Quantum Max Cut on a triangle-free graph with 12 vertices and 16 edges, with weights

On 12 qubits, hᵢⱼ = (1 − SWAPᵢⱼ)/2 projects on a singlet. Bound the top eigenvalue λ of Σ w hᵢⱼ over the 16 edges:
w = 3 on 4–5, 7–11
w = 2 on 1–2, 3–4, 4–12, 6–7, 7–8, 9–10
w = 1 on 1–5, 2–3, 2–6, 5–6, 8–9, 9–12, 10–11, 11–12

Bounds are rounded outwards (lower ones down, upper ones up). Percentages come from the printed bounds, and the share of λ that the matching achieves is rounded down.

Any state's score bounds λ from below. A maximum cut, {1,4,6,8,9,11} | {2,3,5,7,10,12}, misses 2–3, 8–9, and scores 24/2 as a product state. Singlets on the matching 1–2, 4–5, 7–11, 9–10 leave 1/4 on the other edges, and score 10 + 16/4 = 14.

From above, a star of d edges has Σh ≤ (d+1)/2, so the positive parts of 2⟨h⟩ − 1 form a fractional matching. Its dual, yᵢ + yⱼ ≥ w with y = 2 on {2,4,7,9} and 1 on {5,11} (0 elsewhere), gives λ ≤ (26 + 10)/2 = 18.

Squares of Hermitian operators are nonnegative, and expand by h² = h and {hᵢⱼ, hᵢₖ} = (hᵢⱼ + hᵢₖ − hⱼₖ)/2. Images are under (1 10)(2 9)(3 8)(4 7)(5 11)(6 12).
  (9 − 7h₁,₂ − 3(h₂,₃ + h₂,₆))² = 81 − 56h₁,₂ − 30(h₂,₃ + h₂,₆) − 10.5(h₁,₃ + h₁,₆) − 4.5h₃,₆, weight 1, 2 images
  (2 − (h₃,₄ + h₄,₅ + h₄,₁₂))² = 4 − 2(h₃,₄ + h₄,₅ + h₄,₁₂) − 0.5(h₃,₅ + h₃,₁₂ + h₅,₁₂), weight 30, 2 images
  (2 − (h₁,₅ + h₄,₅ + h₅,₆))² = 4 − 2(h₁,₅ + h₄,₅ + h₅,₆) − 0.5(h₁,₄ + h₁,₆ + h₄,₆), weight 15, 2 images
The weighted sum is ≥ 0, with constant 2×81 + 2×30×4 + 2×15×4 = 522. Dropping non-edges, each coefficient of −h should reach 30w:
  1–2, 9–10: 56, short by 4 each
  1–5, 10–11: 15×2 = 30
  2–3, 8–9: 30
  2–6, 9–12: 30
  3–4, 7–8: 30×2 = 60
  4–5, 7–11: 30×2 + 15×2 = 90
  4–12, 6–7: 30×2 = 60
  5–6, 11–12: 15×2 = 30
Since h ≤ 1, λ ≤ (522 + 8)/30 < 17.6667.

Diagonalization certifies 16.51280 ≤ λ ≤ 16.51281. Measured from the lower end, the stars are 9.0% off and these squares 7.0%. At level k of a hierarchy, a semidefinite program finds the best sum of squares of degree-k polynomials in Paulis or swaps:
  Pauli level 1 (36 moments): λ ≤ 23.4340, 42% off
  swap level 1 (801 moments, 0.4 s): λ ≤ 16.7715, 1.6% off
  Pauli level 2 (801 moments, 0.8 s): λ ≤ 16.5905, 0.47% off
  swap level 1 plus products of two edges (2710 moments, 10 s): λ ≤ 16.51320, 0.0024% off

Uncertified ⟨h⟩ at swap level 1 (in brackets, the top eigenstate), for one edge of each symmetry class: 0.89 (0.95) on 1–2, 0.48 (0.42) on 1–5, 0.39 (0.23) on 2–3, 0.50 (0.44) on 2–6, 0.63 (0.67) on 3–4, 0.70 (0.70) on 4–5, 0.61 (0.58) on 4–12, 0.68 (0.67) on 5–6.

Total spin 6 scores 0. For each lower total spin S, the top eigenvalue, and its bound from swap level 1 with ⟨hS²⟩ = S(S+1)⟨h⟩ imposed:
  S = 5, irrep [11,1], dimension 12 − 1 = 11: 5.180; bound 5.184
  S = 4, irrep [10,2], dimension 66 − 12 = 54: 10.080; bound 10.150
  S = 3, irrep [9,3], dimension 220 − 66 = 154: 12.879; bound 13.384
  S = 2, irrep [8,4], dimension 495 − 220 = 275: 15.589; bound 15.790
  S = 1, irrep [7,5], dimension 792 − 495 = 297: 16.349; bound 16.693
  S = 0, irrep [6,6], dimension 924 − 792 = 132: 16.513; bound 16.737
Only S = 0 and 1 have bounds reaching λ.

By the printed squares alone, the matching achieves 14/17.6667 ≥ 79.2% of λ.